Pairing of 12 active spin-½ fermions in an evenly spaced ladder of 6-fold levels: quasi-spin bounds

The model keeps seven levels at ε = 0, 1, 2, 3, 4, 5, 6 (in model units), with room for Ω = 3, 3, 3, 3, 3, 3, 3 time-reversed pairs. All 12 spin-½ fermions are paired (seniority 0). With p_j pairs in level j, and S₊ = Σ S_j₊ creating a pair in any state,
H = 2 p₂ + 4 p₃ + 6 p₄ + 8 p₅ + 10 p₆ + 12 p₇ − G S₊S₋, G = 0.3.
Bound the lowest energy E in this sector.

Bounds are rounded outwards (lower ones down, upper ones up), and the terms that go into them to the safe side. Gaps come from the printed numbers, unless stated otherwise.

The levels are quasi-spins 3/2, 3/2, 3/2, 3/2, 3/2, 3/2, 3/2, with S_j₊S_j₋ = p_j(Ω_j − p_j + 1). The Fermi sea p = (3, 3, 0, 0, 0, 0, 0) gives E ≤ 6 − 0.3·(3·1 + 3·1) = 4.2. The total quasi-spin is ≤ 21/2, so its Casimir gives S₊S₋ ≤ 6·16 = 96 and E ≥ 6 − 0.3·96 = −22.8. The state φ that attains 96 fills each level to 2/7, and has energy (2/7)·126 − 28.8 ≤ 7.20.

Schur complement. The state φ draws 6 of 21 places without replacement, so its energy variance is (6·15/20)·[1092/21 − (126/21)²] ≤ 72. Orthogonal to φ the quasi-spin is ≤ 19/2, so S₊S₋ ≤ 5·15 and H ≥ 6 − 0.3·75 = −16.5. The lower root of (7.2 − E)(−16.5 − E) = 72 gives E ≥ −19.23.

Pair vibrations (RPA). Close the lowest two levels, with six pairs and energy 6. Let b = S_j₋/√Ω_j above and S_j₊/√Ω_j below. Then b†b is at most the number of excitations and [b, b†] ≤ 1, so Bogoliubov's sum of squares for true bosons, if stable, still bounds H from below. Give the bosons the coupling 0.1, and bound the other 0.2 of G by the Casimir. The modes solve
3/z + 3/(z − 2) + 3/(4 − z) + 3/(6 − z) + 3/(8 − z) + 3/(10 − z) + 3/(12 − z) = 1/0.1.
At z = 2.681 the left side is at most 1.1190 + 4.4053 + 2.2745 + 0.9039 + 0.5641 + 0.4099 + 0.3220 < 1/0.1, so this chemical potential is stable, and the roots below that are ≤ 0.317 and 2.681. Their shifts from the closed levels give the zero-point energy, so E ≥ 6 − (0.317 − 0) − (2.681 − 2) − 0.2·96 ≥ −14.20.

Two-level pieces. Write H as a sum of six pieces, each with one step of the spectrum and a share of G, so that E is at least the sum of their minima. With q pairs above level k, a piece is tridiagonal in q, for two quasi-spins that Perron–Frobenius makes maximal.
k | piece | quasi-spins | q | lowest ≥
1 | 2 q − 0.054 S₊S₋ | 3/2, 9 | 3 to 6 | 2.872
2 | 2 q − 0.084 S₊S₋ | 3, 15/2 | 0 to 6 | −1.953
3 | 2 q − 0.081 S₊S₋ | 9/2, 6 | 0 to 6 | −3.509
4 | 2 q − 0.057 S₊S₋ | 6, 9/2 | 0 to 6 | −3.098
5 | 2 q − 0.021 S₊S₋ | 15/2, 3 | 0 to 6 | −1.340
6 | 2 q − 0.003 S₊S₋ | 9, 3/2 | 0 to 3 | −0.236
Piece 1 has diagonal (3.246, 4.544, 6.058, 7.788) and off-diagonal −0.054·(√180, √280, √234). Shifted by −2.872, its pivots are 0.374, 0.269, 0.146, 0.24 > 0.
Piece 2 has diagonal (−0.504, −0.1, 0.64, 1.716, 3.128, 4.876, 6.96) and off-diagonal −0.084·(√90, √280, √468, 24, √550, √360). Shifted by 1.953, its pivots are 1.45, 1.41, 1.20, 0.909, 0.610, 0.472, 3.5 > 0.
Piece 6 has diagonal (−0.234, 1.781, 3.808, 5.847) and off-diagonal −0.003·(√234, √280, √180). Shifted by 0.236, its pivots are 0.00200, 0.964, 4.04, 6.1 > 0.
Summing all six, E ≥ −7.27.

Barta. No off-diagonal element of H is positive, so E is at least the least local energy Hψ/ψ of any ψ > 0. With the amplitude Π x_j^p_j on each placement of the 6 pairs, Hψ/ψ = Σ 2ε_j p_j − G[6 + (Σ p_j/x_j)(Σ (Ω_j − p_j) x_j)]. For x = 1, 0.74, 0.453, 0.349, 0.281, 0.237, 0.203, the five lowest of the 728 fillings p and the highest are
(0, 0, 0, 0, 0, 3, 3): 66 − 0.3·(6 + 27.437·8.469) ≥ −5.51
(0, 0, 3, 3, 0, 0, 0): 30 − 0.3·(6 + 15.219·7.383) ≥ −5.51
(0, 0, 0, 0, 1, 2, 3): 64 − 0.3·(6 + 26.776·8.425) ≥ −5.48
(3, 0, 3, 0, 0, 0, 0): 12 − 0.3·(6 + 9.623·5.43) ≥ −5.48
(0, 0, 0, 3, 3, 0, 0): 42 − 0.3·(6 + 19.2722·7.899) ≥ −5.47
(3, 0, 0, 0, 0, 0, 3): 36 − 0.3·(6 + 17.779·6.18) ≥ 1.23
So E ≥ −5.51.

The projected BCS state (S₁₊ + 0.67 S₂₊ + 0.44 S₃₊ + 0.31 S₄₊ + 0.23 S₅₊ + 0.18 S₆₊ + 0.15 S₇₊)⁶|0⟩/6! has a squared norm of about 5.04, the t⁶ coefficient of (1 + t)³ (1 + 0.4489 t)³ (1 + 0.1936 t)³ (1 + 0.0961 t)³ (1 + 0.0529 t)³ (1 + 0.0324 t)³ (1 + 0.0225 t)³. It has ⟨p⟩ ≈ 2.21, 1.62, 0.959, 0.547, 0.321, 0.203, 0.143 and, from unrounded values, Σ 2ε_j⟨p_j⟩ ≤ 16.6802 and ⟨S₊S₋⟩ ≥ 66.5937, so E ≤ 16.6802 − 0.3·66.5937 ≤ −3.297. Barta's least and greatest local energies Hψ/ψ for a converged ψ > 0 (728 components, 40 ms) give −3.326 ≤ E ≤ −3.325, with ⟨p⟩ ≈ 2.22, 1.64, 0.953, 0.529, 0.316, 0.205, 0.142. That upper bound is a gain of 7.525 on the sea, of which this projected state misses 0.37%.

The column G = 0.3 gives the gap from each lower bound above to −3.325, as a share of that gain. The other two use their own gains, and retuned, unrounded bounds.
method | G = 0.075 | G = 0.3 | G = 1.2 | time
Casimir | 4861% | 259% | 34% | <1 ms
Schur | 5423% | 211% | 10% | <1 ms
bosons | 12% | 145% | 22% | 0.2 s
two-level pieces | 439% | 52% | 2.3% | 0.2 s
Barta | 322% | 29% | 1.0% | 80 ms